Two qubits with XY exchange, and one mode with transverse coupling

With Pauli matrices X, Y, Z and an untruncated oscillator a, in units of a's quantum,
H = 1.5(Z₁ + Z₂) − 0.25(X₁X₂ + Y₁Y₂) + a†a + (0.6X₁ + 0.3X₂)(a + a†).
Bound the ground energy E from below, by sums of squares and by constraints on the ground state's moments.

Bounds are rounded outwards (lower ones down, upper ones up). Gaps and percentages come from the printed numbers.

H is real and commutes with Z₁Z₂(−1)^(a†a). A Ritz state with up to 8 quanta gives E ≤ −3.14568988, which is S ≈ 0.146 below the uncoupled level at −3.000. Dropping the square A†A with A = 0.6X₁ + 0.3X₂ + a leaves −0.45 + 1.5(Z₁ + Z₂) − 0.61X₁X₂ − 0.25Y₁Y₂, so E ≥ −3.4716, a gap of 2.2 S.

Any other squares A†A may be dropped too, if what remains acts on the qubits alone. Letting A combine a, a† and qubit operators of the same symmetry gives −3.1525, closing 98% of that gap. Further terms in A, the best pair first, with the runners-up in brackets:
X₁X₂a and X₁X₂a†: −3.14581, 99.96% closed (in their place, the pair with Z₁a would reach about −3.14626 and that with Z₁Z₂a −3.14638).

Pruned and rounded, such a certificate is H = R + Σ Qᵢⱼvᵢ†vⱼ, with Q positive semidefinite and given by its lower triangle:
v = (X₁, iY₁, X₂, iY₂, a, a†),
Q = [0.666; −0.58, 0.535; 0.169, −0.138, 0.322; −0.146, 0.135, −0.301, 0.293; 0.392, −0.209, 0.203, −0.105, 0.896; 0.208, −0.209, 0.097, −0.105, 0, 0.104].
Expanding reproduces H's terms with oscillators, here up to adjoints:
X₁a: 0.392 + 0.208 = 0.6
X₂a: 0.203 + 0.097 = 0.3
a†a: 0.896 + 0.104 = 1
iY₁a: 0.209 − 0.209 = 0
iY₂a: 0.105 − 0.105 = 0
What remains is R = −1.92 + 0.34Z₁ + 0.898Z₂ − 0.588X₁X₂ − 0.52Y₁Y₂, whose lowest eigenvalue gives E ≥ −3.161. This short version closes 95% of the first gap.

Allowing every A that is linear in the oscillator is the same as minimizing ⟨H⟩ over moments of degree 2 with all ⟨A†A⟩ ≥ 0, and gives −3.14569010. An eigenstate also has ⟨[H, O]⟩ = 0.
A ground state has ⟨O†[H, O]⟩ ≥ 0 as well, since O cannot lower its energy. One case limits the fourth moment:
O = a²: ⟨1.2X₁a†²a + 0.6X₂a†²a + 2a†²a²⟩ ≤ 0.

In the table O runs over the products whose commutator fits the degree, and ⟨Oᵢ†[H, Oⱼ]⟩ is a positive matrix.
constraints | moments | lower bound | gap/S | time
degree 2: squares | 27 | −3.14569010 | 1.5e-6 | 10 ms
and [H, O] | 27 | −3.14568998 | 6.8e-7 | 20 ms
and O†[H, O] | 27 | −3.14568998 | 6.8e-7 | 50 ms
degree 4: squares alone | 65 | −3.14569010 | 1.5e-6 | 30 ms
and O†[H, O] for O = a² | 65 | −3.14569006 | 1.2e-6 | 20 ms
and [H, O] | 65 | −3.14568996 | 5.5e-7 | 20 ms
and O†[H, O] | 65 | −3.14568990* | 1.4e-7 | 50 ms
*Proved, but the solver was too inaccurate to tell whether these constraints give more.
Squares of degree 4 alone gain nothing, as their quartic terms cannot cancel. The solver's residuals are bounded with the ground state's ‖aᵏψ‖ ≤ 0.9ᵏ, which follows from taking those powers for O. Maximizing ⟨H⟩ under the last row's constraints gives E ≤ −3.1456898 with no trial state.

With ⟨H⟩ held below the Ritz bound, the sixth row encloses these moments of the equal mixture of ground states:
moment | first row's optimum (uncertified) | proved
⟨Z₁⟩ | −0.932 | [−0.9320, −0.9319]
⟨Z₂⟩ | −0.973 | [−0.9728, −0.9727]
⟨X₁X₂⟩ | 0.084 | [0.0843, 0.0844]
⟨Y₁Y₂⟩ | −0.003 | [−0.0028, −0.0027]
⟨X₁a⟩ | −0.215 | [−0.2147, −0.2146]
⟨X₂a⟩ | −0.140 | [−0.1396, −0.1395]
⟨a²⟩ | 0.171 | [0.1706, 0.1707]
⟨a†a⟩ | 0.073 | [0.0730, 0.0731]